Three proposed lower bounds for masses 3/2, 1 and 4 and charges −1, −1 and 2

In the 3D continuum (ħ = 1), three particles with masses 3/2, 1 and 4 and charges −1, −1 and 2 have
H = p₁²/3 + p₂²/2 + p₃²/8 + 1/r₁₂ − 2/r₁₃ − 2/r₂₃.
E is the bottom of the spectrum at zero total momentum.
Test these claims.
(a) p₃² = (p₁ + p₂)² ≤ 2p₁² + 2p₂² decouples the particles, with masses 6/7 and 2/3. Dropping the repulsion, E ≥ −(6/7)·2²/2 − (2/3)·2²/2.
(b) Particle 1 has at least −24/11, and screens particle 2's attraction from 2 to 1, so E ≥ −24/11 − 0.8·1²/2.
(c) Give each attracted particle half of p₃²/8, for reduced masses 24/19 and 8/9, and drop the repulsion: E ≥ −(24/19)·2²/2 − (8/9)·2²/2.

Final and intermediate bounds are rounded outwards (lower ones down, upper ones up) unless marked otherwise, with their coefficients rounded in the safe direction and the masses around a fixed centre up. Gaps come from the printed bounds.

1. A trial state. Any state's mean energy bounds E from above. Put r₁₂ = x + y, r₁₃ = x + z, r₂₃ = y + z, with volume r₁₂r₁₃r₂₃ dx dy dz. For the weight exp(−αx − βy − γz), let Π = αβγ. In units of 1/Π³, the overlap (the integral of 1) is 2(α + β + γ)(αβ + αγ + βγ) − 4Π, and the integral of 1/r₁₂ is 2α²β² + (α + β + γ)Π. By parts, ψ = e^(−F) has ⟨p²⟩ = ⟨∇²F⟩/2. Take ψ = exp(−5r₁₃/2 − 3r₂₃/2).
ψ² has (α, β, γ) = (5, 3, 8), Π = 120 and overlap 2·16·79 − 4·120 = 2048. 1/r₁₂ gives 2·15² + 1920 = 2370, 1/r₁₃ gives 2·40² + 1920 = 5120 and 1/r₂₃ gives 2·24² + 1920 = 3072.
Then p₁² gives (5/2)·5120 = 12800, p₂² gives (3/2)·3072 = 4608 and p₃² gives (5/2)·5120 + (3/2)·3072 = 17408. The kinetic energy is (1/3)·12800 + (1/2)·4608 + (1/8)·17408 = 26240/3 and the net attraction is −2370 + 2·5120 + 2·3072 = 14014.
Multiplying the exponents by λ gives ⟨H⟩ ≤ 4.2709λ² − 6.8427λ. At λ ≈ 0.8011, E ≤ −6.8427²/(4·4.2709) ≤ −2.740.

2. A bound that holds. Since p₃² = (p₁ + p₂)² = p₁²/4 − p₂²/3 + (4/3)((3/4)p₁ + p₂)², the kinetic energy is at least that of masses 1.38 and 1.10 around a fixed centre. Without 1/r₁₂ the ground state is exp(−2.76r₁₃ − 2.2r₂₃), at −2.76 − 2.2 = −4.96, and the next level is 1.65 higher. The bare ground state has ⟨r₁₂⟩ = 3/5.52 + 3/4.4 − (3·2.76² + 7·2.76·2.2 + 3·2.2²)/(2·4.96³) ≤ 0.8980, so by Cauchy–Schwarz 1/r₁₂ is at least 1/0.8980 times its projector. That lifts this one state and leaves the next level where it is.
E ≥ −4.96 + min(1/0.8980, 1.65) ≥ −3.847.

3. The claims.
(a) comes to about −3.048, which the bounds here don't decide. The argument fails. That raises the kinetic energy, where a lower bound has to lower it.
(b) comes to −2.582 (rounded down), and is false: the trial state lies at least 0.158 below it. By Newton's theorem 1/r₂₃ is the most that a spherical cloud can repel, so this is an upper bound.
(c) comes to −4.305 (rounded down), and is sound. The two atoms don't commute, but a sum of operators is at least the sum of their minima.

Result: −3.847 ≤ E ≤ −2.740. Relative to the trial state's total binding, 2.740, the gaps are 40.4% (Bazley) and 57.1% (claim (c)).